An exciton on an ionized donor in a cavity of radius 4: a lower bound from the local energy, built term by term

Particles 1 and 2 move with masses 1 and 5 and charges −1 and 1, around a fixed particle 3 of charge 1. The distances of 1 and 2 from 3 are a and b, and from each other u. Throughout, ∇² stands for Σ∇ᵢ²/mᵢ and ∇f·∇g for Σ∇ᵢf·∇ᵢg/mᵢ, summed over the moving particles. A hard wall confines them to a ≤ 4 and b ≤ 4. E is the ground-state energy. In units with ħ = 1, in which the Coulomb energy of unit charges at unit distance is 1,
  H = −∇²/2 + V, with V = −1/a + 1/b − 1/u.
A large variational calculation gives E ≈ −0.45561 (computed). The task is to prove a lower bound without a basis set.

The configurations are |a − b| ≤ u ≤ a + b, with a ≤ 4 and b ≤ 4. The cosines of the triangle's angles at 1, 2 and 3 are c₁ = (a² + u² − b²)/(2au), c₂ = (b² + u² − a²)/(2bu) and c = (a² + b² − u²)/(2ab). The lowest state is unique and has no nodes, so it is a function of a, b and u. With Δ = ∇²,
  |∇a|² = 1, |∇b|² = 1/5, |∇u|² = 6/5, ∇a·∇b = 0, ∇a·∇u = c₁, ∇b·∇u = c₂/5, Δa = 2/a, Δb = 2/(5b), Δu = 12/(5u).

The local energy of φ = exp(−S) is
  W = Hφ/φ = V + ΔS/2 − |∇S|²/2.
For any state ψ of this form, integration by parts gives ⟨ψ|H − W|ψ⟩ = ∫|∇ψ − ψ∇φ/φ|²/2 ≥ 0, so E ≥ inf W (Barta's inequality). Here S must be finite inside the region. It may have cusps, but no kink across a surface, which would add a delta function to W. W is concave in the coefficients of S, so optimizing them is a convex problem with one constraint for each configuration, and only a few constraints are active. Adding a multiple of f to S changes W at the rate Δf/2 − ∇S·∇f. It can raise the best bound by at most its coefficient times the sum of these rates, weighted by the active constraints' Lagrange multipliers. Limits are for ε → 0⁺. Where W diverges, the constraint is that its leading coefficient is not negative, and the rates are those of that coefficient. The rates use the printed coefficients. Multipliers and optimized values are only computed. The multipliers add up to 1, apart from those where W diverges, and negligible ones are left out. “Proved” means that W ≥ the bound, with its denominators cleared, was verified rigorously for all configurations by Bernstein subdivision. Proved bounds are rounded down, and the gaps and their percentages come from the bounds and E as printed.

Start with S = αa + βb + γu + δ ln(16 − a²) + η ln(16 − b²), for which
  W = (α − 1)/a + (β + 5)/(5b) + (6γ − 5)/(5u) − 3γ²/5 − 3δ/(16 − a²) − 2δa²/(16 − a²)² − 3η/(5(16 − b²)) − 2ηb²/(5(16 − b²)²) − (α − 2δa/(16 − a²))²/2 − (β − 2ηb/(16 − b²))²/10 − γc₁(α − 2δa/(16 − a²)) − γc₂(β − 2ηb/(16 − b²))/5.
With η = −1, δ = 0, γ = 0.84, β = −0.7 and α = 1, E ≥ −1.37 is proved, which leaves a gap of 0.91 to the computed E.
At the optimum, the active constraints are:
  (1) a = 3.57, b = 3.28, u = 6.85 (in line on opposite sides of 3): multiplier 0.563
  (2) a = 3.4, b = 2.4, u = 1 (in line on the same side of 3): multiplier 0.4
  (3) a = 2.425, b = 2.4, u = 0.025 (in line on the same side of 3): multiplier 0.03
  (4) a = 3.94, b = 1.94, u = 2 (in line on the same side of 3): multiplier 0.007
  (5) a = ε, b = 1 + ε, u = 1 (particle 1 at 3, in line on the same side of 3): εW → α − 1, multiplier 1.5
  (6) a = 3 − ε, b = 4 − ε, u = 1 (particle 2 at the wall, in line on the same side of 3): ε²W → −η²/10 − η/10, multiplier 0.29
Constraint (1) lies on a = b + ℓ, u = 2b + ℓ for some ℓ, where
  W = (β + 5)/(5b) − 3η/(5(16 − b²)) − 2ηb²/(5(16 − b²)²) + (6γ − 5)/(5(2b + ℓ)) − 3δ/((4 + b + ℓ)(4 − b − ℓ)) − 2δ(b + ℓ)²/((4 + b + ℓ)²(4 − b − ℓ)²) + (α − 1)/(b + ℓ) − (α + γ − 2δ(b + ℓ)/((4 + b + ℓ)(4 − b − ℓ)))²/2 − (β + γ − 2ηb/(16 − b²))²/10.

Each new term comes from a scan of simple ones, with constants sized from the variational wave function. Every candidate in turn is added, with all the coefficients roughly optimized, and one is picked by how much of the gap it closes, with a penalty for a long Δf. The other candidates shown are sampled afterwards, favouring those that gain, but leaving out any that beat it or nearly tie. Pairs of the candidates shown are tried too, though some may be skipped. A pair is kept only if it looks clearly better than those tried that include the term picked and have no tiny coefficient. The search also tries dropping a term that it added earlier, or changing any constant in it. These tries are reported only when they are adopted.

Round 1. About 180 candidates are tried for a term ζf, including these:
  f = ln(10 + a + u), Δf = 2/(a(10 + a + u)) + 12/(5u(10 + a + u)) − (11 + 10c₁)/(5(10 + a + u)²).
  f = ln(30 + b² + u²), Δf = 2(630 + 2a² + 17b² + 7u²)/(5(30 + b² + u²)²).
  f = u(a − b)/(1 + a + b).
  f = abu, Δf = 12ab/(5u) + 2au/(5b) + 2bu/a + 2ac₂/5 + 2bc₁.
  f = ln(10 + a²), Δf = 6/(10 + a²) − 4a²/(10 + a²)².
  f = ln(3 + a² + u²), Δf = 66/(5(3 + a² + u²)) − 4a²/(3 + a² + u²)² − 24u²/(5(3 + a² + u²)²) − 8auc₁/(3 + a² + u²)².
  f = ln(10 + a² + u²), Δf = 66/(5(10 + a² + u²)) − 4a²/(10 + a² + u²)² − 24u²/(5(10 + a² + u²)²) − 8auc₁/(10 + a² + u²)².
With all the coefficients optimized again:
  f | rates at (1), (2), (3), (4), (5), (6) | weighted sum | best ζ | bound
  ln(10 + a + u) | −0.18, −0.18, 3.6, −0.20, 0.091, 0 | 0.070 | no gain (meaning under about 1% of what is left to gain)
  ln(30 + b² + u²) | −0.32, 0.028, 0.14, −0.090, 0, 0 | −0.17 | −1.7 | −1.28
  u(a − b)/(1 + a + b) | −1.2, −0.22, 0.39, −0.77, 0.75, 0 | 0.37 | no gain
  abu | −59, −7.9, 270, −14, 1, 0 | −27 | no gain
  ln(10 + a²) | −0.49, −0.49, −0.42, −0.50, 0, 0 | −0.49 | −0.23 | −1.34
  ln(3 + a² + u²) | −0.63, −0.81, −0.43, −0.86, 0, 0 | −0.70 | −1.1 | −0.94
  ln(10 + a² + u²) | −0.56, −0.52, −0.20, −0.63, 0, 0 | −0.53 | −2.5 | −0.72
Keep ln(10 + a² + u²), so that S = αa + βb + γu + δ ln(16 − a²) + η ln(16 − b²) + ζ ln(10 + a² + u²).
With ζ = −2.5, η = −0.5, δ = −0.04, γ = 0.96, β = 0.3 and α = 1.15, E ≥ −0.73 is proved, which leaves a gap of 0.27.
At the optimum, the active constraints are:
  (1) a = 0.77, b = 1.57, u = 1.38 (62° apart as seen from 3): multiplier 0.37
  (2) a = 3.49, b = 3.46, u = 6.95 (in line on opposite sides of 3): multiplier 0.23
  (3) a = 1.7, b = 1.33, u = 0.37 (in line on the same side of 3): multiplier 0.22
  (4) a = 0.35, b = 1.28, u = 1.63 (in line on opposite sides of 3): multiplier 0.18

Round 2. About 180 candidates are tried for a term κf, including these:
  f = au/(a + u), Δf = 2(6a⁴ + 5a³u − 5ab²u + 5au³ + 5u⁴)/(5au(a + u)³).
  f = b²u², Δf = 36b²/5 + 6u²/5 + 8buc₂/5.
  f = au/(1 + a + u), Δf = 12a/(5u(1 + a + u)) + 2u/(a(1 + a + u)) + 2c₁/(1 + a + u) − 2a(12 + 5c₁)/(5(1 + a + u)²) − 2u(2 + c₁)/(1 + a + u)² + 2au(11 + 10c₁)/(5(1 + a + u)³).
  f = (a − b)²/(10 + a + b)², Δf = 4(a − b)/(a(10 + a + b)²) − 4(a − b)/(5b(10 + a + b)²) + 12/(5(10 + a + b)²) − 4(a − b)²/(a(10 + a + b)³) − 4(a − b)²/(5b(10 + a + b)³) − 32(a − b)/(5(10 + a + b)³) + 36(a − b)²/(5(10 + a + b)⁴).
  f = (u − a)²/(5 + b), Δf = −4(u − a)/(a(5 + b)) + 24(u − a)/(5u(5 + b)) + 2(11 − 10c₁)/(5(5 + b)) − 2(u − a)²/(5b(5 + b)²) − 4c₂(u − a)/(5(5 + b)²) + 2(u − a)²/(5(5 + b)³).
  f = (b − u)²/(10 + b + u)², Δf = 4(b − u)/(5b(10 + b + u)²) − 24(b − u)/(5u(10 + b + u)²) + 2(7 − 2c₂)/(5(10 + b + u)²) − 4(b − u)²/(5b(10 + b + u)³) − 24(b − u)²/(5u(10 + b + u)³) + 8(b − u)/(10 + b + u)³ + 6(7 + 2c₂)(b − u)²/(5(10 + b + u)⁴).
With all the coefficients optimized again:
  f | rates at (1), (2), (3), (4) | weighted sum | best κ | bound
  au/(a + u) | −0.038, −0.70, 0.95, 0.79 | 0.18 | 0.40 | −0.670
  b²u² | 6.7, −310, 4.2, 0.29 | −68 | −0.0015 | −0.671
  au/(1 + a + u) | 0.033, −0.69, 0.79, 0.67 | 0.15 | 0.26 | −0.688
  (a − b)²/(10 + a + b)² | 0.00408, 0.00397, 0.00237, −0.0115 | 0.00087 | no gain
  (u − a)²/(5 + b) | 0.30, −0.31, −1.1, −0.90 | −0.36 | −0.28 | −0.642
  (b − u)²/(10 + b + u)² | 0.0059, −0.016, −0.0091, 0.0023 | −0.0031 | −4.2 | −0.713
Keep (u − a)²/(5 + b), so that S = αa + βb + γu + δ ln(16 − a²) + η ln(16 − b²) + ζ ln(10 + a² + u²) + κ(u − a)²/(5 + b).
With κ = −0.3, ζ = −1.41, η = −0.9, δ = −0.02, γ = 0.834, β = −0.3 and α = 1, E ≥ −0.648 is proved, which leaves a gap of 0.19.
At the optimum, the active constraints are:
  (1) a = 0.69, b = 1.54, u = 1.52 (75° apart as seen from 3): multiplier 0.6497
  (2) a = 3.48, b = 3.28, u = 6.76 (in line on opposite sides of 3): multiplier 0.3
  (3) a = 1.6, b = 1.2, u = 0.4 (in line on the same side of 3): multiplier 0.05
  (4) a = 2.95, b = 3.95, u = 1 (in line on the same side of 3): multiplier 0.0003
  (5) a = ε, b = ε, u = ε² (both at 3, in the same direction from 3): ε²W → 6γ/5 − 1, multiplier 0.27
  (6) a = ε², b = ε + ε², u = ε + 2ε² (both at 3, in line on opposite sides of 3): ε²W → α − 1, multiplier 0.089

Round 3. About 180 candidates are tried for a term νf, including these:
  f = ab/(10 + a + b), Δf = 2a/(5b(10 + a + b)) + 2b/(a(10 + a + b)) − 4a/(5(10 + a + b)²) − 4b/(10 + a + b)² + 12ab/(5(10 + a + b)³).
  f = 1/(2 + a + b + u), Δf = −2/(a(2 + a + b + u)²) − 2/(5b(2 + a + b + u)²) − 12/(5u(2 + a + b + u)²) + 4(6 + 5c₁ + c₂)/(5(2 + a + b + u)³).
  f = ln(2 + a + b + u), Δf = 2/(a(2 + a + b + u)) + 2/(5b(2 + a + b + u)) + 12/(5u(2 + a + b + u)) − 2(6 + 5c₁ + c₂)/(5(2 + a + b + u)²).
  f = b²/(1 + b), Δf = 6/(5(1 + b)) − 6b/(5(1 + b)²) + 2b²/(5(1 + b)³).
With all the coefficients optimized again:
  f | rates at (1), (2), (3), (4), (5), (6) | weighted sum | best ν | bound
  ab/(10 + a + b) | 0.045, −0.22, −0.030, −0.36, 0, 0 | −0.038 | −1.8 | −0.607
  1/(2 + a + b + u) | −0.0024, 0.013, −0.0086, 0.060, −0.3, −0.25 | −0.10 | −4.2 | −0.561
  ln(2 + a + b + u) | 0.061, −0.19, 0.12, −0.59, 0.6, 0.5 | 0.19 | 1.3 | −0.568
  b²/(1 + b) | 0.073, −0.16, 0.31, −3.5, 0, 0 | 0.014 | no gain
Keep 1/(2 + a + b + u), so that S = αa + βb + γu + δ ln(16 − a²) + η ln(16 − b²) + ζ ln(10 + a² + u²) + κ(u − a)²/(5 + b) + ν/(2 + a + b + u).
With ν = −4, κ = −0.7, ζ = 0.4, η = −0.98, δ = −0.36, γ = 0.38, β = −0.2 and α = 0.55, E ≥ −0.564 is proved, which leaves a gap of 0.11.
At the optimum, the active constraints are:
  (1) a = 0.72, b = 2, u = 1.99 (79° apart as seen from 3): multiplier 0.6712
  (2) a = 2.8, b = 2.6, u = 3 (67° apart as seen from 3): multiplier 0.24
  (3) a = 1.45, b = 1.24, u = 0.21 (in line on the same side of 3): multiplier 0.05
  (4) a = 3, b = 2.1, u = 1.4 (25° apart as seen from 3): multiplier 0.03
  (5) a = 0.18, b = 1.15, u = 1.33 (in line on opposite sides of 3): multiplier 0.008
  (6) a = 2.95, b = 3.95, u = 1 (in line on the same side of 3): multiplier 0.0008

Round 4. About 170 candidates are tried for a term τf, including these:
  f = (u − a)²/(1 + b), Δf = −4(u − a)/(a(1 + b)) + 24(u − a)/(5u(1 + b)) + 2(11 − 10c₁)/(5(1 + b)) − 2(u − a)²/(5b(1 + b)²) − 4c₂(u − a)/(5(1 + b)²) + 2(u − a)²/(5(1 + b)³).
  f = bu, Δf = 12b/(5u) + 2u/(5b) + 2c₂/5.
  f = u²/(3 + a + b)², Δf = 36/(5(3 + a + b)²) − 4u²/(a(3 + a + b)³) − 4u²/(5b(3 + a + b)³) − 8u(5c₁ + c₂)/(5(3 + a + b)³) + 36u²/(5(3 + a + b)⁴).
  f = (a − b)/(10 + a + b), Δf = −4(50a − 250b + 15a² − 75b² + a³ − 5b³)/(5ab(10 + a + b)³).
  f = bu/(10 + b + u)², Δf = 12b/(5u(10 + b + u)²) + 2u/(5b(10 + b + u)²) + 2c₂/(5(10 + b + u)²) − 4b(12 + c₂)/(5(10 + b + u)³) − 4u(2 + c₂)/(5(10 + b + u)³) + 6bu(7 + 2c₂)/(5(10 + b + u)⁴).
  f = (b − u)²/(0.5 + a), Δf = 4(b − u)/(5b(0.5 + a)) − 24(b − u)/(5u(0.5 + a)) + 2(7 − 2c₂)/(5(0.5 + a)) − 2(b − u)²/(a(0.5 + a)²) + 4c₁(b − u)/(0.5 + a)² + 2(b − u)²/(0.5 + a)³.
  f = a²/(2 + a), Δf = 6/(2 + a) − 6a/(2 + a)² + 2a²/(2 + a)³.
With all the coefficients optimized again:
  f | rates at (1), (2), (3), (4), (5), (6) | weighted sum | best τ | bound
  (u − a)²/(1 + b) | 0.28, 0.29, −5.5, −0.21, −5.1, 4.1 | −0.061 | −0.34 | −0.546
  bu | 0.18, −2.1, 5.0, −1.3, −0.43, −15 | −0.19 | −0.044 | −0.559
  u²/(3 + a + b)² | 0.021, −0.028, 0.087, −0.0082, −0.27, −0.036 | 0.0093 | 0.96 | −0.557
  (a − b)/(10 + a + b) | 0.0268, −0.0564, −0.0873, −0.0742, 0.385, 0.244 | 0.0011 | no gain
  bu/(10 + b + u)² | −0.0011, −0.0067, 0.035, −0.0074, −0.0037, −0.055 | −0.00089 | −8.9 | −0.557
  (b − u)²/(0.5 + a) | 0.84, 0.16, −2.2, 0.90, 0.14, −2.1 | 0.52 | 0.034 | −0.550
  a²/(2 + a) | 0.37, −0.69, −0.41, −0.81, 1.0, 0.38 | 0.046 | 0.055 | −0.560
Keep (u − a)²/(1 + b), so that S = αa + βb + γu + δ ln(16 − a²) + η ln(16 − b²) + ζ ln(10 + a² + u²) + κ(u − a)²/(5 + b) + ν/(2 + a + b + u) + τ(u − a)²/(1 + b).
With τ = −0.33, ν = −3, κ = 0.13, ζ = 0.4, η = −0.98, δ = −0.2, γ = 0.4, β = −0.2 and α = 0.59, E ≥ −0.551 is proved, which leaves a gap of 0.095.
At the optimum, the active constraints are:
  (1) a = 2.78, b = 2.24, u = 1.28 (27° apart as seen from 3): multiplier 0.389
  (2) a = 0.52, b = 1.65, u = 1.55 (70° apart as seen from 3): multiplier 0.34
  (3) a = 1.18, b = 2.53, u = 2.87 (94° apart as seen from 3): multiplier 0.22
  (4) a = 1.56, b = 1.6, u = 0.38 (14° apart as seen from 3): multiplier 0.05
  (5) a = 2.94, b = 3.94, u = 1 (in line on the same side of 3): multiplier 0.001
  (6) a = 3.99, b = 3.99, u = ε (particles 1 and 2 together): the coefficient of 1/ε in W, multiplier 0.015
  (7) a = 3 − ε, b = 3, u = ε (particles 1 and 2 together): εW → 6γ/5 − 9κ/10 − 3ν/160 − 9τ/5 − 1, multiplier 0.00026

Round 5. The term (u − a)²/(5 + b) now adds little, as the others alone can reach −0.547.
Drop it, so that S = αa + βb + γu + δ ln(16 − a²) + η ln(16 − b²) + ζ ln(10 + a² + u²) + ν/(2 + a + b + u) + τ(u − a)²/(1 + b).
With τ = −0.27, ν = −3, ζ = 0.4, η = −0.98, δ = −0.25, γ = 0.4, β = −0.2 and α = 0.584, E ≥ −0.551 is proved, which leaves a gap of 0.095.
At the optimum, the active constraints are:
  (1) a = 0.55, b = 1.75, u = 1.71 (77° apart as seen from 3): multiplier 0.409
  (2) a = 2.78, b = 2.22, u = 1.36 (29° apart as seen from 3): multiplier 0.29
  (3) a = 1.24, b = 2.48, u = 2.78 (90° apart as seen from 3): multiplier 0.13
  (4) a = 2.6, b = 2.7, u = 3.3 (77° apart as seen from 3): multiplier 0.09
  (5) a = 1.57, b = 1.57, u = 0.37 (14° apart as seen from 3): multiplier 0.08
  (6) a = 2.94, b = 3.94, u = 1 (in line on the same side of 3): multiplier 0.001

Round 6. About 170 candidates are tried for a term κf, including these:
  f = ln(20 + b²), Δf = 6/(5(20 + b²)) − 4b²/(5(20 + b²)²).
  f = ln(10 + b + u), Δf = 2/(5b(10 + b + u)) + 12/(5u(10 + b + u)) − (7 + 2c₂)/(5(10 + b + u)²).
  f = au/(1 + a + u).
  f = (u − a)³/(5 + b)², Δf = −6(u − a)²/(a(5 + b)²) + 36(u − a)²/(5u(5 + b)²) + 6(11 − 10c₁)(u − a)/(5(5 + b)²) − 4(u − a)³/(5b(5 + b)³) − 12c₂(u − a)²/(5(5 + b)³) + 6(u − a)³/(5(5 + b)⁴).
  f = a²/(0.5 + a), Δf = 6/(0.5 + a) − 6a/(0.5 + a)² + 2a²/(0.5 + a)³.
  f = b²/(1 + b).
With all the coefficients optimized again:
  f | rates at (1), (2), (3), (4), (5), (6) | weighted sum | best κ | bound
  ln(20 + b²) | 0.0074, 0.015, −0.0062, −0.010, 0.017, −0.73 | 0.0063 | 5.8 | −0.526
  ln(10 + b + u) | 0.00686, −0.0293, −0.0370, −0.0549, 0.189, −0.367 | −0.00069 | no gain
  au/(1 + a + u) | 0.229, −0.313, −0.240, −0.420, 0.852, −1.20 | 0.00085 | no gain
  (u − a)³/(5 + b)² | 0.089, −0.036, 0.083, 0.035, 0.064, −0.72 | 0.044 | 0.058 | −0.546
  a²/(0.5 + a) | 0.87, −0.74, −0.22, −0.77, −0.012, 0.30 | 0.043 | 0.048 | −0.546
  b²/(1 + b) | 0.016, 0.056, −0.045, −0.060, 0.073, −3.2 | 0.014 | 4.5 | −0.524
Keep b²/(1 + b), so that S = αa + βb + γu + δ ln(16 − a²) + η ln(16 − b²) + ζ ln(10 + a² + u²) + ν/(2 + a + b + u) + τ(u − a)²/(1 + b) + κb²/(1 + b).
With κ = 4.5, τ = −0.3, ν = −4, ζ = 0.5, η = −0.96, δ = −0.33, γ = 0.35, β = −4.32 and α = 0.53, E ≥ −0.525 is proved, which leaves a gap of 0.069.

So far, S = 0.53a − 4.32b + 0.35u − 0.33 ln(16 − a²) − 0.96 ln(16 − b²) + 0.5 ln(10 + a² + u²) − 4/(2 + a + b + u) − 0.3(u − a)²/(1 + b) + 4.5b²/(1 + b)
gives E ≥ −0.525. The gap is 7.6% of the first one. Optimized, all the terms give −0.524, and leaving out one that was added earlier would give:
  without ln(10 + a² + u²): −0.536
  without 1/(2 + a + b + u): −0.645
  without (u − a)²/(1 + b): −0.71

The search went further. Those steps are left out, as each gained little or was not proved, but they did lead to a better bound. The best one proved is E ≥ −0.509, which leaves a gap of 0.053, and comes from
  S = 0.586a − 4.22b + 0.274u − 0.32 ln(16 − a²) − 0.9 ln(16 − b²) + 0.26 ln(10 + a² + u²) − 5/(2 + a + b + u) − 0.34(u − a)²/(1 + b) + 4.4b²/(1 + b) + 0.12u²/(a + b) + 0.2(a − b)²/(2 + u)².